Particular solutions in a notched octagon

The vertices are A(2, 0), B(9, 0), C(10, 3), D(10, 5), E(3, 7), F(0, 3), G(0, 1) and H(3, 3), anticlockwise. Enclose the lowest eigenvalues of the continuum −∇² with hard walls.

Bounds are rounded outwards (lower ones down, upper ones up), and the relative error ε is rounded up.

In polar coordinates about a corner, with θ = 0 on the next side and continuous across the polygon, write [ν] = J_ν(0.674r) sin νθ. If ν is a multiple of 180°/angle, this vanishes on both adjacent sides. The sum u of the terms below solves −∇²u = 0.674²u exactly, and is fitted to be small on the walls. Every fit starts from an accurate finite-element estimate of the level.

corner | angle | terms | r, θ at (6, 3) | value there
A | 71.57° | −1.25[2.515] | 5.000, 36.9° | −0.559
B | 108.43° | 1.39[1.660] − 1.18[3.320] | 4.243, 63.4° | 0.809
C | 161.57° | 0.17[1.114] + 1.81[2.228] + 1.34[3.342] | 4.000, 90.0° | −0.406
D | 105.95° | 1.32[1.699] | 4.472, 42.5° | 0.620
E | 110.92° | 1.18[1.623] − 0.5[3.245] | 5.000, 73.7° | 0.574
F | 143.13° | −0.01[1.258] + 1.58[2.515] | 6.000, 90.0° | −0.501
G | 56.31° | 0.24[3.197] | 6.325, −15.3° | −0.077
H | 322.13° | 0.87[0.559] + 0.32[1.118] − 0.17[1.676] + 0.18[2.235] − 0.25[2.794] − 0.72[3.353] | 3.000, 108.4° | 0.539

side | u at its midpoint, corner by corner | proved bound on its size along the side
AB | −0.438 + 0.098 − 0.132 + 0.285 − 0.059 + 0.253 = 0.007 | 0.021
BC | −0.119 + 0.155 − 0.090 + 0.127 − 0.015 − 0.044 = 0.014 | 0.024
CD | 0.087 + 0.029 + 0.038 + 0.348 + 0.022 − 0.492 = 0.032 | 0.033
DE | −0.208 − 0.191 + 0.930 − 0.438 + 0.015 − 0.086 = 0.022 | 0.027
EF | 0.489 − 0.149 − 0.424 − 0.164 + 0.054 + 0.192 = −0.002 | 0.037
FG | 0.0878 − 0.0335 + 0.2724 − 0.2683 − 0.0136 − 0.0325 = 0.0123 | 0.018
GH | 0.1274 + 0.2371 − 0.1653 − 0.3597 + 0.0907 + 0.0708 = 0.0010 | 0.015
HA | 0.3781 − 0.3565 − 0.3025 + 0.1220 + 0.1708 − 0.0152 = −0.0033 | 0.016

On the disc of radius 3 about (6, 3), the angular mean of u is 0.999 J₀(0.674r), whose square integrates to 0.999²π×3²(J₀² + J₁²), with J₀ = 0.211 and J₁ = 0.575 at the rim. So ‖u‖ ≥ 3.25. Then ε = (wall maximum)√area/‖u‖ ≤ 0.037√51/3.25 ≤ 0.082, and Moler–Payne puts a level between 0.674²/(1 ± ε), in [0.419, 0.495]. It is λ₁, since finite elements prove λ₂ ≥ 0.939. Longer sums, with the wavenumber refitted, give:

terms | relative error ε | lower | upper | time
24 | 0.018 | 0.447 | 0.465 | 0.4 s
32 | 0.0071 | 0.4528 | 0.4594 | 0.5 s
40 | 0.00042 | 0.45589 | 0.45629 | 0.5 s
48 | 0.00022 | 0.45599 | 0.45620 | 0.6 s

With one corner left out and all 40 terms placed at the others, ε is 0.72 without H (ν = 0.559), 0.015 without C (ν = 1.114), 0.0095 without B (ν = 1.660), 0.0080 without E (ν = 1.623), 0.0058 without D (ν = 1.699), 0.0015 without A (ν = 2.515), 0.0014 without F (ν = 1.258) and 0.00060 without G (ν = 3.197).

Higher levels are enclosed in the same way, and numbered by finite-element bounds on their neighbours.

level | the one before ≤ | the next ≥ | ε, 48 terms | enclosure
2 | 0.457 | 1.23 | 0.00037 | 0.95665 to 0.95737
3 | 0.958 | 1.58 | 0.00026 | 1.24588 to 1.24654
4 | 1.25 | 1.92 | 0.00055 | 1.6153 to 1.6172